Raising a lower bound with batches of operators: 5 electrons in 5 orbitals of CH₂=CHCH₂···CH₃···H with C1 1.93 Å from C5 and 1.48 Å from H13

The reacting complex CH₂=CHCH₂···CH₃···H, with C1 1.93 Å from C5 and 1.48 Å from H13, in a straight line. Bond lengths in Å: C5–H8 1.09. We keep 5 electrons in 5 localized ROHF/6-31G orbitals of the doublet, and freeze the other 28. Filled in the mean field: 1 = σ(C5–H8), 2 = σ(C5–C1–H13). Half filled: 3 = sp(C5) + s(H13). Empty: 4 = σ*(C5–C1–H13), 5 = σ*(C5–H8).

Let a_p and b_p remove an up and a down electron from orbital p, and E_pq = a_p†a_q + b_p†b_q. Then H = Σ h_pq E_pq + ½ Σ (pq|rs) (E_pq E_rs − δ_qr E_ps) is defined by these rounded integrals, with h_pq = h_qp and (pq|rs) = (qp|rs) = (rs|pq). Any others are set to zero. That can drop small repulsion integrals, apart from their mean field, which we add to h. With that and the rounding, this H is only a model of the active space. Energies are in millihartree.
h11 = −2158, h22 = −1696, h33 = −1465, h44 = −1208, h55 = −1265, h12 = −70, h13 = −48, h14 = −41, h15 = −127, h23 = −191, h24 = 22, h25 = −19, h34 = −163, h35 = −32, h45 = −20
(11|11) = 685, (11|22) = 251, (11|33) = 315, (11|44) = 278, (11|55) = 633, (22|22) = 432, (22|33) = 352, (22|44) = 445, (22|55) = 248, (33|33) = 358, (33|44) = 362, (33|55) = 314, (44|44) = 502, (44|55) = 277, (55|55) = 635
(12|12) = 8, (13|13) = 20, (14|14) = 9, (15|15) = 156, (23|23) = 116, (24|24) = 107, (25|25) = 7, (34|34) = 105, (35|35) = 17, (45|45) = 9
(11|12) = 7, (11|13) = −3, (11|14) = 15, (11|23) = 110, (11|24) = 25, (11|25) = 14, (11|34) = 112, (11|35) = 23, (11|45) = 9, (22|12) = 9, (22|13) = 22, (22|14) = 8, (22|15) = 38, (22|23) = −31, (22|24) = −40, (22|34) = −33, (22|45) = 3, (33|12) = 10, (33|13) = 18, (33|14) = 10, (33|15) = 61, (33|23) = 14, (33|24) = 30, (33|34) = 15, (44|12) = 10, (44|13) = 22, (44|14) = 10, (44|15) = 50, (44|23) = −8, (44|24) = −71, (44|34) = −16, (44|45) = 3, (55|12) = 3, (55|13) = −8, (55|14) = 10, (55|15) = −9, (55|23) = 111, (55|24) = 27, (55|25) = 9, (55|34) = 114, (55|35) = 16, (55|45) = 3
(12|13) = 12, (12|14) = 8, (12|15) = 10, (12|23) = 10, (12|25) = 5, (12|34) = 8, (12|35) = 8, (12|45) = 6, (13|14) = 13, (13|15) = 16, (13|23) = 4, (13|25) = 7, (13|35) = 11, (13|45) = 10, (14|15) = 9, (14|23) = 9, (14|25) = 5, (14|34) = 8, (14|35) = 9, (14|45) = 7, (15|23) = 34, (15|24) = 14, (15|25) = −8, (15|34) = 38, (15|35) = −14, (15|45) = −3, (23|24) = −19, (23|34) = 105, (24|34) = −7, (25|35) = 10, (25|45) = 7, (35|45) = 12

E₀ is the lowest energy of this finite-basis H for N↑ = 3 up and N↓ = 2 down electrons. Write u_p = a_p†a_p and d_p = b_p†b_p for the occupations. ⟨H⟩ is linear in the moments, the expectation values of normal-ordered products, which make up the reduced density matrices (RDMs). As H is real, we can take the state to be real, so that a product and its adjoint have the same moment. Minimizing ⟨H⟩ over all values of the moments that meet a chosen set of necessary conditions is a semidefinite program, and gives a lower bound (the variational 2-RDM method, or bootstrap).

The N-representability conditions that we impose are:
- Sum rules: ⟨(N↑ − 3)X⟩ = ⟨(N↓ − 2)X⟩ = 0, where X is 1, a_p†a_q or b_p†b_q.
- Box bounds: a product of occupations has a moment between 0 and 1, and any other moment is within ±0.5.
- ⟨A†A⟩ ≥ 0 for each single operator A that is a product of one or two creators or annihilators.
- The square O†O has ⟨O†O⟩ ≥ 0 for every real combination O of the operators in a chosen basis, so that their moment matrix ⟨A†B⟩ is positive semidefinite. It has a block for each way of changing N↑ and N↓: a†a (with b†b and 1), a†b, b†a, aa, ba, bb, a†a†, a†b†, b†b†, a, b, a† and b†. Complete blocks give the P (pair), Q (hole pair) and G (particle–hole) conditions.

This H is small enough to diagonalize, so we do that first. To make a trial state, we take the main kets of the exact lowest state, and optimize and round their amplitudes. This trial state, which we don't normalize, gives an upper bound. In its kets, pq creates the singlet pair a_p†b_q† + a_q†b_p†, pp creates a_p†b_p†, and a lone p creates a_p†.
ψ = 500|11 22 3⟩ − 54|11 44 3⟩ + 45|11 34 2⟩ − 45|22 55 3⟩ − 36|11 23 4⟩ − 21|11 33 2⟩ − 10|15 22 4⟩ + 9|22 35 1⟩ − 8|11 22 4⟩ − 8|11 33 4⟩ + 6|22 33 5⟩ − 5|14 22 5⟩ + 5|15 33 2⟩ + 5|22 33 1⟩ − 5|22 55 1⟩ + 5|44 55 3⟩ − 4|12 33 5⟩ + 4|12 45 3⟩ + 4|14 33 2⟩ + 4|15 22 3⟩ − 4|34 55 2⟩ − 3|12 55 3⟩ + 3|13 22 4⟩ + 3|22 33 4⟩ − 3|22 45 3⟩ + 3|23 55 4⟩ + 2|11 55 2⟩ − 2|22 44 3⟩
Its energy is U ≈ −5924.945, and its correlation energy, counted from its first ket, is 55. The orbitals hold 1.98, 1.94, 1.00, 0.06 and 0.02 electrons. By the gap we mean U minus the lower bound, and by a gain or loss a rise or fall of the lower bound. We also solve with complete blocks beforehand, and use that bound and E₀ to judge our progress and decide when to stop.

We start from 60 operators, and add 12 by a quick search that, after each solve, takes the candidate with the highest estimated gain per operator. That gives this basis:
Complete blocks: ba, bb, a†b†
Block a†a: a1†a5, a2†a3, a2†a4, a2†a5, a3†a1, a3†a5, a4†a3, a4†a5, a5†a1
Block a†a†: a2†a3†, a2†a4†, a3†a4†
The bound is then −5999.9.

For a large molecule, one solve for each operator is too slow, so here we add batches of up to 6. A candidate is an operator or small group that would give its block a negative eigenvalue at the minimizer, and its square is that of the lowest eigenvector. In each round we shortlist up to 80 candidates, by cheap estimates that use ψ. Choices are made before rounding, and ties or very near ties are broken arbitrarily. Gains, losses and computed bounds follow from the rounded gaps, so a very small gain or loss shows as zero. Moments, matrix entries, weights and other diagnostics are each rounded from unrounded values, so they can disagree in the last digits, or show as zero when small. Numbers are computed in floating point unless they are called proved. Proved bounds are rounded outwards, and the windows between them come from the printed numbers, as do percentages. By the minimizer we mean the optimal moments, taken near their analytic centre if they aren't unique.

If a square averages to −v at the minimizer, forcing it up to zero should raise the bound by about kv²/2, where k is its stiffness. A new operator often gains more than that, since it allows other squares too. One extra solve gives the stiffness of every square: 1/k = gᵀ(∇²Φ)⁻¹g, where g is the gradient of that average with respect to the independent moments, and Φ = −μ Σ log det is the interior-point solver's barrier, summed over the blocks and scalar inequalities, at the central path's point with μ = gap/200.

Candidates can overlap, if they push the minimizer the same way. With C_ij = g_iᵀ(∇²Φ)⁻¹g_j, the overlap of two is C_ij/√(C_ii C_jj), and a batch's joint estimate is the maximum of w·v − wᵀCw/2 over weights w ≥ 0. We fill batches in several ways: by violation per operator, by estimate per operator, by whatever adds most to the joint estimate per operator, and by estimate within each of the two most promising blocks, if that gives a full batch that is new. We then solve again for each batch and keep the best. The gains of single candidates and pairs are shown only for comparison, and the pairs are mostly those with the lowest and highest overlaps.

The dual solution is a certificate: it writes ⟨H⟩ as the bound plus nonnegative terms, such as weighted squares. A term's slack is its value in ψ, so the slacks add up to the gap and show where the bound, or ψ, falls short. In a tight certificate, an operator's square can therefore have a large weight only if the operator nearly annihilates ψ. A certificate's split into squares isn't unique, so squares that we quote in different places can come from different splits.

Round 1. The gap is 75.0.
Slack in each block or other part of the certificate, leaving out any that rounds to zero: box bounds 34, a†a 9, ba 13, bb 7, a†b† 12.
Terms with most slack, taking at most one from each block: 20(0.5 − ⟨u2a1†a5⟩) has 10; 16(0.5 + ⟨a1†a4†a3a2⟩) has 8.
The candidates in any of the batches:
add | lowest eigenvector of the enlarged matrix | eigenvalue −v | eigenvector's square in ψ | k | kv²/2 | gain
u1 | 0.9 a2†a5 + 0.4 u1 − 0.1 a2†a4 − 0.1 a3†a1 + … | −0.20 | 0.15 | 260 | 5.2 | 3.9
a1†a2 | 0.7 a1†a2 − 0.4 a1†a5 + 0.4 a3†a5 + 0.4 a4†a5 + … | −0.93 | 0.050 | 24 | 10 | 6.9
a1†a3 | 0.7 a1†a3 − 0.3 a2†a5 − 0.3 a2†a4 + 0.3 a4†a5 + … | −1.0 | 0.04 | 30 | 15 | 16.0
a1†a4 | 0.7 a1†a4 + 0.4 a2†a3 − 0.4 a2†a4 − 0.4 a2†a5 + … | −1.0 | <0.01 | 21 | 11 | 6.9
a2†a1 | 0.7 a2†a1 + 0.4 a2†a5 + 0.4 a2†a3 + 0.3 a2†a4 + … | −1.0 | 0.06 | 55 | 28 | 25.7
u2 | 0.6 a1†a5 + 0.6 a3†a1 − 0.5 u2 + 0.2 a5†a1 + … | −0.39 | 0.27 | 98 | 7.5 | 11.3
u4 | 0.7 u4 + 0.4 a1†a5 + 0.4 a3†a1 − 0.2 a2†a5 + … | −0.77 | 0.065 | 40 | 12 | 12.0
a4a1, a5a4 | 0.7 a5a4 − 0.7 a4a1 | −0.45 | 0.020 | 310 | 31 | 8.9
a1†a2†, a1†a5† | 0.6 a1†a5† + 0.5 a1†a2† + 0.4 a2†a4† + 0.4 a2†a3† + … | −1.3 | <0.01 | 22 | 19 | 11.0
a1†a3† | 0.7 a1†a3† − 0.4 a2†a4† − 0.4 a2†a3† − 0.4 a3†a4† | −0.86 | <0.001 | 30 | 11 | 6.9
a1†a4† | 0.7 a1†a4† + 0.4 a2†a3† + 0.4 a2†a4† + 0.4 a3†a4† | −0.85 | 0.004 | 72 | 26 | 13.8
a1†a5† | 0.7 a1†a5† + 0.4 a2†a3† + 0.4 a2†a4† + 0.4 a3†a4† | −0.87 | <0.001 | 16 | 6.1 | 3.0
a3†a5† | 0.7 a2†a3† + 0.7 a3†a5† + 0.03 a3†a4† + … | −0.23 | 0.012 | 11 | 0.3 | 0.0
a4†a5† | 0.9 a2†a4† + 0.3 a4†a5† + 0.2 a3†a4† + … | −0.066 | 0.061 | 48 | 0.1 | 0.0
Some pairs of them:
one | other | overlap | gain from both
a1†a3 | a1†a4 | 0.41 | 18.3
a1†a3 | a1†a5† | 0.76 | 17.0
u2 | a1†a4† | 0.80 | 23.4
a3†a5† | a4†a5† | −0.96 | 3.8
The batches:
filled by | candidates | sum of estimates | joint estimate | gain
most violated | a1†a3; a1†a4; a2†a1; a1†a2; a1†a5†; a1†a3† | 81.1 | 42 | 34.9
highest estimates | a2†a1; a1†a4†; a1†a3; a4a1, a5a4; u4 | 112 | 71 | 32.2
best joint estimate | a2†a1; a4a1, a5a4; a1†a3; a1†a4†; u1 | 105.2 | 75 | 32.7
block a†a† only | a1†a4†; a1†a3†; a1†a2†, a1†a5†; a3†a5†; a4†a5† | 56.4 | 46 | 38.2
block a†a only | a2†a1; a1†a3; u4; a1†a2; a1†a4; u2 | 83.5 | 43 | 35.0
We keep a1†a2†, a1†a3†, a1†a4†, a1†a5†, a3†a5† and a4†a5†.

Round 2. The gap is 36.8.
Slack by part: single operators 0.5, a†a 1.1, ba 12.6, bb 6.2, a†a† 5.3, a†b† 11.1.
The candidates in any of the batches:
add | eigenvector | −v | in ψ | k | kv²/2 | gain
a2†a1 | 0.7 a2†a5 + 0.7 a2†a1 − 0.09 a3†a5 − 0.08 a4†a5 + … | −0.077 | 0.0081 | 320 | 0.9 | 1.1
a3†a4, b1†b5, b3†b2 | 0.6 b1†b5 + 0.5 a3†a4 + 0.4 a1†a5 + 0.2 b3†b2 + … | −0.10 | 0.048 | 1500 | 7.5 | 14.2
u4 | 0.8 a1†a5 + 0.6 u4 + 0.1 a4†a3 + 0.07 a2†a3 + … | −0.059 | 0.038 | 330 | 0.6 | 0.9
b1†b5 | 0.8 b1†b5 + 0.4 a1†a5 + 0.2 a2†a4 + 0.2 a4†a3 + … | −0.026 | 0.027 | 4200 | 1.4 | 3.7
b2†b3 | 0.8 b2†b3 + 0.6 a1†a5 + 0.2 a4†a3 + 0.1 a2†a3 + … | −0.031 | 0.024 | 1300 | 0.6 | 2.0
b2†b3, b5†b1 | 0.7 b2†b3 + 0.6 a1†a5 + 0.2 a4†a3 + 0.2 b5†b1 + … | −0.072 | 0.036 | 1200 | 3.1 | 7.0
b4†b5 | 0.7 a4†a5 − 0.6 a2†a5 − 0.4 b4†b5 − 0.1 a3†a1 + … | −0.0036 | 0.0071 | 1100 | <0.1 | 0.0
b5†b1 | 0.9 a1†a5 + 0.3 a2†a3 + 0.2 a2†a4 + 0.2 b5†b1 + … | −0.021 | 0.018 | 9200 | 2.0 | 2.8
a2†a5† | 0.7 a1†a2† + 0.7 a2†a5† − 0.1 a1†a3† + 0.08 a3†a5† + … | −0.080 | 0.0070 | 320 | 1.0 | 1.5
Some pairs of them:
one | other | overlap | gain from both
a2†a1 | a2†a5† | 0.98 | 1.5
a3†a4, b1†b5, b3†b2 | b5†b1 | 0.16 | 17.4
u4 | a2†a5† | 0.96 | 1.5
b1†b5 | a2†a5† | −0.07 | 5.2
The batches:
filled by | candidates | sum of estimates | joint estimate | gain
most violated | a2†a5†; a2†a1; u4; b2†b3, b5†b1; b1†b5 | 7.0 | 5.6 | 13.7
highest estimates | a3†a4, b1†b5, b3†b2; b5†b1; a2†a5†; a2†a1 | 11.4 | 10 | 19.1
best joint estimate | a3†a4, b1†b5, b3†b2; b5†b1; a2†a5†; b4†b5 | 10.5 | 10 | 19.1
block a†a only | a3†a4, b1†b5, b3†b2; b5†b1; a2†a1; b2†b3 | 11.0 | 9.4 | 20.2
We keep a2†a1, a3†a4, b1†b5, b2†b3, b3†b2 and b5†b1. To see why a1†a5 and b5†b1 go together, note that a1†a5|22 55 3⟩ = b5†b1|11 22 3⟩. These kets have amplitudes −45 and 500 in ψ, so they cancel in a1†a5 + 0.09 b5†b1. Its square averages to 0.00074 in ψ, against 0.0087 for a1†a5 alone. The new certificate has b5†b1 in the square of b1†b5 + 0.84 a1†a5 + 0.45 a3†a4 + 0.12 b5†b1 + …, with weight 228, and its cross terms with b5†b1 supply 47 of the coefficient 312 of ⟨a1†b1†b5a5⟩ in ⟨H⟩.

Round 3. The gap is 16.62.
Slack by part: single operators 0.5, a†a 2.2, ba 5.9, bb 2.3, a†a† 0.5, a†b† 5.2.
Terms with most slack: the square of b1†b5 + 0.76 a3†a4 + 0.73 a1†a5 + 0.37 a2†a4 + … with weight 180 has 1.7; the square of a1†b3† + 0.95 a1†b2† + 0.88 a1†b4† + 0.65 a4†b1† + … with weight 48 has 1.6; the square of b4a4 + 0.46 b3a5 + 0.44 b4a5 + 0.33 b2a5 + … with weight 186 has 1.5.
The candidates in any of the batches:
add | eigenvector | −v | in ψ | k | kv²/2 | gain
a3†a2 | 0.7 b1†b5 + 0.6 a1†a5 + 0.4 a3†a2 − 0.1 a3†a5 + … | −0.011 | 0.0058 | 6500 | 0.39 | 1.01
a4†a2, b2†b4 | 0.8 b2†b4 + 0.4 a1†a5 + 0.3 b1†b5 + 0.3 b2†b3 + … | −0.038 | 0.018 | 2900 | 2.1 | 5.02
b2†b4 | 0.7 b2†b4 + 0.5 b2†b3 + 0.4 a1†a5 + 0.3 b1†b5 + … | −0.021 | 0.017 | 3800 | 0.84 | 2.53
b4†b2 | 0.6 a2†a4 + 0.6 b1†b5 + 0.4 a1†a5 + 0.2 b4†b2 + … | −0.032 | 0.018 | 4100 | 2.1 | 4.50
b4†b3 | 0.6 b1†b5 + 0.5 b4†b3 + 0.4 a1†a5 + 0.3 a2†a4 + … | −0.017 | 0.0060 | 6000 | 0.87 | 1.91
d4 | 0.5 d4 − 0.5 b1†b5 − 0.5 a1†a5 − 0.3 a3†a4 + … | −0.014 | 0.0064 | 12000 | 1.2 | 2.64
b4†b5 | 0.7 b4†b5 − 0.5 a2†a5 − 0.4 a2†a1 − 0.3 a4†a5 + … | −0.0080 | 0.0085 | 590 | 0.02 | 0.10
a2†b2, a3†b2 | 0.8 a2†b2 + 0.7 a3†b2 | −0.011 | 0.0028 | 9000 | 0.54 | 1.28
a2†b5, a3†b5 | 0.8 a3†b5 − 0.6 a2†b5 | −0.0095 | 0.00029 | 4900 | 0.22 | 0.57
a4†b3, a4†b4 | 0.8 a4†b4 + 0.6 a4†b3 | −0.014 | 0.0029 | 8300 | 0.81 | 1.95
Some pairs of them:
one | other | overlap | gain from both
a3†a2 | a2†b5, a3†b5 | −0.14 | 1.35
a4†a2, b2†b4 | b4†b2 | 0.70 | 6.05
b4†b5 | a2†b2, a3†b2 | −0.04 | 1.41
a2†b2, a3†b2 | a4†b3, a4†b4 | 0.66 | 2.22
The batches:
filled by | candidates | sum of estimates | joint estimate | gain
most violated | b4†b2; b2†b4; b4†b3; d4; a3†a2; b4†b5 | 5.42 | 3.3 | 6.87
highest estimates | b4†b2; d4; a4†a2, b2†b4; b4†b3; a3†a2 | 6.66 | 3.9 | 8.00
best joint estimate | b4†b2; d4; a3†a2; a4†a2, b2†b4; b4†b3 | 6.66 | 3.9 | 8.00
block a†b only | a4†b3, a4†b4; a2†b2, a3†b2; a2†b5, a3†b5 | 1.57 | 1.0 | 2.30
We keep a3†a2, a4†a2, b2†b4, b4†b2, b4†b3 and d4. Note that b2†b4|11 44 3⟩ = a4†a2|11 22 3⟩. These kets have amplitudes −54 and 500 in ψ, so they cancel in b2†b4 + 0.11 a4†a2. Its square averages to 0.0079 in ψ, against 0.019 for b2†b4 alone.

Round 4. The gap is 8.62.
Terms with most slack: the square of b3a5 + 0.87 b4a5 + 0.79 b2a5 − 0.57 b5a5 + … with weight 45 has 1.3; the square of a1†b1† + 0.83 a3†b1† + 0.83 a4†b1† + 0.7 a2†b1† + … with weight 44 has 1.1; the square of b1†b5 + 0.92 a1†a5 + 0.44 a3†a4 + 0.36 b2†b3 + … with weight 270 has 0.7.
The candidates in any of the batches:
add | eigenvector | −v | in ψ | k | kv²/2 | gain
u1 | 0.8 b2†b4 − 0.5 a2†a4 − 0.3 a1†a5 + 0.1 u1 + … | −0.0040 | 0.0016 | 18000 | 0.14 | 0.34
u3, d2 | 0.6 b1†b5 − 0.5 d2 + 0.4 a1†a5 + 0.4 u3 + … | −0.012 | 0.0018 | 3700 | 0.27 | 0.64
b1†b3 | 0.6 a2†a4 − 0.6 b1†b3 − 0.3 b1†b5 − 0.3 b2†b3 + … | −0.0056 | 0.0029 | 5500 | 0.09 | 0.33
b1†b4 | 0.7 b1†b4 + 0.5 a3†a4 + 0.3 b2†b3 + 0.2 b1†b5 + … | −0.0090 | 0.0024 | 4800 | 0.19 | 0.43
d2 | 0.7 b2†b4 − 0.5 a2†a4 − 0.4 a1†a5 + 0.1 d2 + … | −0.0041 | 0.0012 | 20000 | 0.17 | 0.33
b3†b1 | 0.5 b2†b4 − 0.5 a3†a5 − 0.4 a2†a5 − 0.09 b3†b1 + … | −0.0060 | 0.0059 | 7700 | 0.14 | 0.40
d3 | 0.8 b1†b5 + 0.5 a1†a5 + 0.3 d3 − 0.2 a2†a4 + … | −0.0034 | 0.0033 | 13000 | 0.08 | 0.20
b3†b4 | 0.6 b3†b4 + 0.5 a1†a5 + 0.5 b1†b5 + 0.2 a3†a4 + … | −0.0063 | 0.0012 | 12000 | 0.24 | 0.50
d5 | 0.5 b2†b3 + 0.5 a3†a4 + 0.5 d5 + 0.3 b2†b4 + … | −0.0040 | 0.0028 | 31000 | 0.25 | 0.50
a1†b1, a2†b2, a3†b2 | 0.7 a1†b1 + 0.6 a3†b2 + 0.4 a2†b2 | −0.0072 | 0.00061 | 4700 | 0.12 | 0.17
a2†b4, a3†b3, a4†b2 | 0.8 a2†b4 + 0.6 a3†b3 − 0.2 a4†b2 | −0.011 | 0.0006 | 4600 | 0.28 | 0.50
Some pairs of them:
one | other | overlap | gain from both
u1 | d2 | 0.89 | 0.58
u3, d2 | d3 | 0.62 | 0.72
u3, d2 | a2†b4, a3†b3, a4†b2 | −0.06 | 0.96
d3 | b3†b4 | −0.34 | 0.94
The batches:
filled by | candidates | sum of estimates | joint estimate | gain
most violated | b1†b4; b3†b4; b3†b1; u3, d2; b1†b3 | 0.93 | 0.93 | 2.42
highest estimates | d5; b3†b4; b1†b4; d2; u1; b3†b1 | 1.13 | 1.0 | 2.55
best joint estimate | d5; b3†b4; d3; b3†b1; d2; b1†b4 | 1.07 | 1.2 | 2.46
block a†b only | a2†b4, a3†b3, a4†b2; a1†b1, a2†b2, a3†b2 | 0.40 | 0.39 | 0.89
We keep u1, b1†b4, d2, b3†b1, b3†b4 and d5. Note that b2†b4|11 34 2⟩ = −u1|11 22 3⟩. These kets have amplitudes 45 and 500 in ψ, so they cancel in b2†b4 + 0.09 u1. Its square averages to 0.010 in ψ, against 0.019 for b2†b4 alone.

Round 5. The gap is 6.07.
Slack by part: a†a 1.3, ba 2.2, bb 0.3, a†a† 0.2, a†b† 2.1.
Terms with most slack: the square of b3a5 + 0.96 b2a5 + 0.79 b4a5 − 0.67 b5a5 + … with weight 46 has 1.0; the square of a3†b1† + 0.92 a4†b1† + 0.73 a1†b1† + 0.68 a2†b1† + … with weight 41 has 1.0.
The off-diagonal moments that lower the minimizer's energy most, relative to ψ, are ⟨a1†b1†b5a5⟩ = −0.099 (−0.089 in ψ; coefficient 312 in ⟨H⟩, counting every term with this moment), ⟨b2†b3⟩ = 0.051 (0.043 in ψ; coefficient −382 in ⟨H⟩), ⟨d1a3†a4⟩ = −0.030 (−0.021 in ψ; coefficient 224 in ⟨H⟩) and ⟨u1b3†b4⟩ = −0.012 (−0.005 in ψ; coefficient 224 in ⟨H⟩).
The candidates in any of the batches:
add | eigenvector | −v | in ψ | k | kv²/2 | gain
a1†a4 | 0.7 a3†a4 + 0.6 a1†a4 + 0.3 a1†a5 + 0.2 a2†a4 + … | −0.0040 | 0.0014 | 12000 | 0.10 | 0.25
u2 | 0.5 a1†a5 − 0.4 u2 + 0.4 u1 + 0.3 d5 + … | −0.0045 | 0.00092 | 12000 | 0.12 | 0.25
a4†a1 | 0.7 b2†b3 + 0.4 a2†a5 + 0.4 a2†a1 + 0.06 a4†a1 + … | −0.0026 | 0.0026 | 20000 | 0.07 | 0.21
u4 | 0.5 u4 − 0.4 u1 − 0.4 d5 + 0.4 d2 + … | −0.0051 | 0.00081 | 8900 | 0.12 | 0.17
d3 | 0.4 u1 + 0.4 a4†a5 + 0.4 d5 − 0.3 d3 + … | −0.0018 | 0.0020 | 46000 | 0.07 | 0.15
b4†b1 | 0.8 a3†a5 + 0.4 a2†a5 + 0.2 b2†b3 + 0.07 b4†b1 + … | −0.0038 | 0.0049 | 11000 | 0.08 | 0.16
a1†b1, a3†b2 | 0.7 a1†b1 + 0.7 a3†b2 | −0.0050 | 0.00042 | 9400 | 0.12 | 0.13
a1†b5, a3†b3, a4†b2, a5†b1 | 0.7 a3†b3 + 0.7 a1†b5 − 0.2 a4†b2 − 0.1 a5†b1 | −0.024 | 0.0022 | 1100 | 0.32 | 0.32
Some pairs of them:
one | other | overlap | gain from both
a1†a4 | a4†a1 | 0.43 | 0.33
u2 | a4†a1 | 0.30 | 0.46
a4†a1 | a1†b5, a3†b3, a4†b2, a5†b1 | −0.05 | 0.54
b4†b1 | a1†b1, a3†b2 | 0.04 | 0.28
The batches:
filled by | candidates | sum of estimates | joint estimate | gain
most violated | a1†b5, a3†b3, a4†b2, a5†b1; u4; u2 | 0.56 | 0.49 | 0.64
highest estimates | u2; u4; a1†a4; b4†b1; d3; a4†a1 | 0.56 | 0.33 | 1.00
best joint estimate | u2; a1†a4; a1†b5, a3†b3, a4†b2, a5†b1 | 0.54 | 0.55 | 0.84
block a†b only | a1†b5, a3†b3, a4†b2, a5†b1; a1†b1, a3†b2 | 0.44 | 0.36 | 0.46
We keep a1†a4, u2, a4†a1, u4, d3 and b4†b1.

Round 6. The gap is 5.07.
The candidates in any of the batches:
add | eigenvector | −v | in ψ | k | kv²/2 | gain
1 | 0.5 a3†a4 − 0.3 d4 + 0.3 a2†a4 + 0.5 + … | −0.00092 | 0.00035 | 260000 | 0.11 | 0.30
u5 | 0.5 u5 + 0.4 b2†b4 − 0.3 d4 + 0.3 b2†b3 + … | −0.0025 | 0.00046 | 48000 | 0.15 | 0.38
d1 | 0.6 a3†a4 + 0.5 d1 − 0.3 u1 + 0.3 a2†a4 + … | −0.0020 | 0.00058 | 48000 | 0.10 | 0.30
b1†b2, b5†b3 | 0.6 b1†b2 − 0.5 a4†a5 − 0.3 a3†a1 + 0.3 b5†b3 + … | −0.0033 | 0.0065 | 17000 | 0.09 | 0.23
b5†b2 | 0.7 a1†a4 + 0.5 a3†a5 + 0.4 a2†a5 + 0.07 b5†b2 + … | −0.0029 | 0.0063 | 16000 | 0.07 | 0.17
a1†b1, a3†b2 | 0.7 a3†b2 + 0.7 a1†b1 | −0.0029 | 0.00047 | 8200 | 0.03 | 0.10
a1†b5, a3†b3, a4†b2, a5†b1 | 0.7 a1†b5 + 0.7 a3†b3 − 0.2 a4†b2 − 0.1 a5†b1 | −0.019 | 0.0032 | 1100 | 0.20 | 0.26
Some pairs of them:
one | other | overlap | gain from both
1 | u5 | 0.58 | 0.41
1 | d1 | 0.90 | 0.30
u5 | b1†b2, b5†b3 | −0.08 | 0.58
b5†b2 | a1†b5, a3†b3, a4†b2, a5†b1 | 0.18 | 0.39
The batches:
filled by | candidates | sum of estimates | joint estimate | gain
most violated | a1†b5, a3†b3, a4†b2, a5†b1; b5†b2; u5 | 0.42 | 0.41 | 0.84
highest estimates | u5; 1; d1; b5†b2; b1†b2, b5†b3 | 0.52 | 0.33 | 0.75
best joint estimate | u5; b5†b2; a1†b5, a3†b3, a4†b2, a5†b1 | 0.42 | 0.41 | 0.84
block a†b only | a1†b5, a3†b3, a4†b2, a5†b1; a1†b1, a3†b2 | 0.23 | 0.22 | 0.32
We keep u5, b5†b2, a1†b5, a3†b3, a4†b2 and a5†b1.

Round 7. The gap is 4.23.
Terms with most slack: the square of a4†a5 − 0.57 a2†a4 − 0.47 u5 + 0.39 a2†a1 + … with weight 64 has 0.7; the square of b3a5 + 0.9 b5a3 − 0.9 b5a5 + 0.85 b4a5 + … with weight 23 has 0.5.
The candidates in any of the batches:
add | eigenvector | −v | in ψ | k | kv²/2 | gain
a5†a3 | 0.6 b1†b5 − 0.5 b1†b4 + 0.4 a1†a5 − 0.04 a5†a3 + … | −0.00055 | 0.0014 | 71000 | 0.01 | 0.08
b1†b2, b5†b3, b5†b4 | 0.5 b1†b2 − 0.5 a4†a5 + 0.4 b5†b4 + 0.3 b5†b3 + … | −0.0044 | 0.0064 | 16000 | 0.15 | 0.32
b1†b3 | 0.6 b1†b3 + 0.5 b1†b5 + 0.3 b2†b3 + 0.3 a1†a5 + … | −0.0023 | 0.00062 | 14000 | 0.04 | 0.14
b2†b5 | 0.5 a4†a5 + 0.5 a2†a5 + 0.5 b2†b5 + 0.3 a2†a1 + … | −0.0020 | 0.0040 | 4800 | 0.01 | 0.07
a1†b3 | 0.8 a3†b3 + 0.5 a1†b3 + 0.3 a1†b5 − 0.2 a4†b2 + … | −0.0014 | 0.00061 | 16000 | 0.02 | 0.04
a2†b2 | 0.7 a2†b2 − 0.7 a1†b5 + 0.06 a5†b1 + 0.06 a4†b2 + … | −0.0025 | 0.00033 | 1800 | 0.01 | 0.02
a2†b3 | 0.7 a2†b3 + 0.7 a1†b5 − 0.1 a5†b1 + 0.08 a3†b3 + … | −0.0077 | 0.0013 | 2400 | 0.07 | 0.11
a2†b4 | 0.7 a2†b4 + 0.7 a1†b5 + 0.2 a3†b3 − 0.1 a4†b2 + … | −0.0047 | 0.00064 | 2000 | 0.02 | 0.08
a3†b2 | 0.7 a1†b5 − 0.7 a3†b2 − 0.07 a5†b1 + … | −0.0043 | 0.00063 | 1700 | 0.02 | 0.02
a3†b4 | 0.8 a3†b4 + 0.6 a1†b5 + 0.1 a3†b3 − 0.1 a5†b1 + … | −0.010 | 0.0019 | 2400 | 0.12 | 0.23
a4†b3 | 0.7 a1†b5 − 0.7 a4†b3 − 0.07 a5†b1 + … | −0.0053 | 0.00074 | 2800 | 0.04 | 0.04
Some pairs of them:
one | other | overlap | gain from both
a5†a3 | b2†b5 | 0.03 | 0.16
b2†b5 | a2†b2 | 0.27 | 0.08
a2†b2 | a2†b3 | 0.42 | 0.13
a2†b2 | a3†b2 | −0.47 | 0.04
The batches:
filled by | candidates | sum of estimates | joint estimate | gain
most violated | a3†b4; a2†b3; a4†b3; a2†b4; a3†b2; a2†b2 | 0.28 | 0.43 | 0.84
highest estimates | a3†b4; a2†b3; b1†b2, b5†b3, b5†b4; a4†b3 | 0.38 | 0.28 | 0.67
best joint estimate | a3†b4; a2†b4; a2†b3; b1†b3; a4†b3; a1†b3 | 0.31 | 0.50 | 1.00
block a†b only | a3†b4; a2†b3; a4†b3; a2†b4; a3†b2; a1†b3 | 0.29 | 0.47 | 0.88
block a†a only | b1†b2, b5†b3, b5†b4; b1†b3; a5†a3; b2†b5 | 0.21 | 0.23 | 0.64
We keep b1†b3, a1†b3, a2†b3, a2†b4, a3†b4 and a4†b3. Since b1†b3 puts an electron into the nearly full σ(C5–H8), it nearly annihilates ψ, and its square averages to only 0.0010 there. The new certificate has b1†b3 in the square of b1†b5 + 0.71 a1†a5 − 0.3 b2†b4 + 0.15 b1†b3 + …, with weight 291.

Round 8. The gap is 3.23.
The candidates in any of the batches:
add | eigenvector | −v | in ψ | k | kv²/2 | gain
1 | 0.3 a3†a4 + 0.3 b2†b4 − 0.3 d2 + 0.5 + … | −0.00025 | 0.00026 | 610000 | 0.02 | 0.07
u3 | 0.4 u3 − 0.4 d2 + 0.3 b2†b4 + 0.3 a3†a4 + … | −0.00056 | 0.00063 | 80000 | 0.01 | 0.07
a5†a3 | 0.7 b1†b5 − 0.5 b2†b4 − 0.3 b1†b3 − 0.03 a5†a3 + … | −0.00054 | 0.00078 | 87000 | 0.01 | 0.07
d1 | 0.4 d1 + 0.4 a3†a4 + 0.4 d5 + 0.3 b2†b4 + … | −0.00039 | 0.00051 | 200000 | 0.02 | 0.07
b1†b2 | 0.5 b1†b2 − 0.5 a4†a5 − 0.3 a3†a1 − 0.3 a2†a1 + … | −0.0020 | 0.0060 | 32000 | 0.06 | 0.10
b1†b2, b5†b3, b5†b4 | 0.6 b1†b2 − 0.5 a4†a5 − 0.3 a3†a1 + 0.3 b5†b4 + … | −0.0050 | 0.0066 | 21000 | 0.26 | 0.27
b2†b5 | 0.8 a2†a5 + 0.5 b2†b5 + 0.3 a2†a3 − 0.2 a1†a5 + … | −0.0013 | 0.00088 | 3900 | <0.01 | 0.02
a1†b1 | 0.7 a1†b1 − 0.5 a2†b4 + 0.4 a2†b3 − 0.3 a4†b3 + … | −0.0030 | 0.00038 | 2000 | 0.01 | 0.01
a1†b2 | 0.7 a3†b4 − 0.4 a1†b5 + 0.3 a1†b2 + 0.3 a2†b4 + … | −0.00059 | 0.0010 | 23000 | <0.01 | 0.02
a1†b4 | 0.5 a3†b3 + 0.5 a2†b4 + 0.5 a1†b4 + 0.5 a3†b4 + … | −0.00052 | 0.00039 | 26000 | <0.01 | 0.01
a2†b2 | 0.7 a2†b2 + 0.7 a1†b5 + 0.1 a3†b3 + 0.09 a1†b3 + … | −0.0017 | 0.00049 | 2800 | <0.01 | 0.02
a3†b2 | 0.7 a3†b2 − 0.7 a1†b5 − 0.2 a3†b4 − 0.1 a2†b3 + … | −0.0016 | 0.00065 | 1800 | <0.01 | 0.02
a3†b5 | 0.7 a1†b5 − 0.4 a3†b5 + 0.4 a2†b4 + 0.3 a3†b3 + … | −0.0010 | 0.00046 | 14000 | 0.01 | 0.03
a5†b5 | 0.7 a5†b5 + 0.5 a4†b3 + 0.4 a2†b3 − 0.2 a2†b4 + … | −0.0021 | 0.00025 | 3600 | 0.01 | 0.02
Some pairs of them:
one | other | overlap | gain from both
1 | u3 | 0.94 | 0.07
1 | d1 | 0.81 | 0.07
1 | b2†b5 | 0.03 | 0.09
b2†b5 | a3†b5 | −0.10 | 0.05
The batches:
filled by | candidates | sum of estimates | joint estimate | gain
most violated | a1†b1; a5†b5; b1†b2; a2†b2; a3†b2; b2†b5 | 0.08 | 0.09 | 0.25
highest estimates | b1†b2, b5†b3, b5†b4; 1; d1; u3 | 0.31 | 0.28 | 0.36
best joint estimate | b1†b2, b5†b3, b5†b4; 1; a5†a3; a1†b4 | 0.29 | 0.31 | 0.46
block a†b only | a1†b1; a5†b5; a3†b5; a1†b2; a2†b2; a1†b4 | 0.03 | 0.03 | 0.11
We keep the constant, a5†a3, b1†b2, b5†b3, b5†b4 and a1†b4.

With 48 operators added, the bound is −5927.712 and the gap is 2.767. We stop here to keep the program small.

To judge what completing one block would gain, we can add up kv²/2 over the negative eigenvectors that it would have at the last minimizer:
block | lowest eigenvalue | Σ kv²/2 | gain
a†a | −0.0038 | 0.23 | 0.652
a†b | −0.0052 | 0.089 | 0.264
b†a | −0.0043 | 0.030 | 0.199
aa | 0.0001 | 0 | 0.000
a†a† | −0.000069 | 0.001 | 0.009
b†b† | 0.0002 | 0 | 0.000
Completing every block, which gives all of P, Q and G, would leave a gap of 1.577. Adding the T1 and T2 conditions as well, ⟨O†O + OO†⟩ ≥ 0 for every cubic O, would leave 0.330.

The sum-of-squares certificate for the conditions that we chose, rounded to rational numbers and verified in exact arithmetic, proves E₀ ≥ −5927.712. These are some of its main squares:
weight | operator | slack
508 | b1†b5 + 0.74 a1†a5 + 0.1 a5†a1 − 0.09 u5 + … | 0.23
336 | b2†b4 + 0.33 a2†a4 − 0.28 d4 + 0.35 + … | 0.05
246 | a2†a4 − 0.21 a3†a4 − 0.2 u2 + 0.22 + … | 0.04
202 | a1†a5 − 0.34 u1 + 0.32 d3 − 0.3 u5 + … | 0.07
171 | a3†a4 + 0.81 b2†b3 − 0.75 d2 − 0.73 d4 + … | 0.16
107 | a3†b3 + 0.94 a3†b4 + 0.73 a2†b3 + 0.59 a2†b4 + … | 0.11
Note that b1†b5|22 55 3⟩ = a5†a1|11 22 3⟩. These kets have amplitudes −45 and 500 in ψ, so they cancel in b1†b5 + 0.09 a5†a1. Its square averages to 0.00081 in ψ, against 0.0088 for b1†b5 alone.

With the trial state, we have proved −5927.712 ≤ E₀ ≤ −5924.944, a window of 2.768, or 5.0% of ψ's correlation energy. Our earlier diagonalization gave E₀ ≈ −5925.269, so the lower bound is off by 2.443 and the upper by 0.325.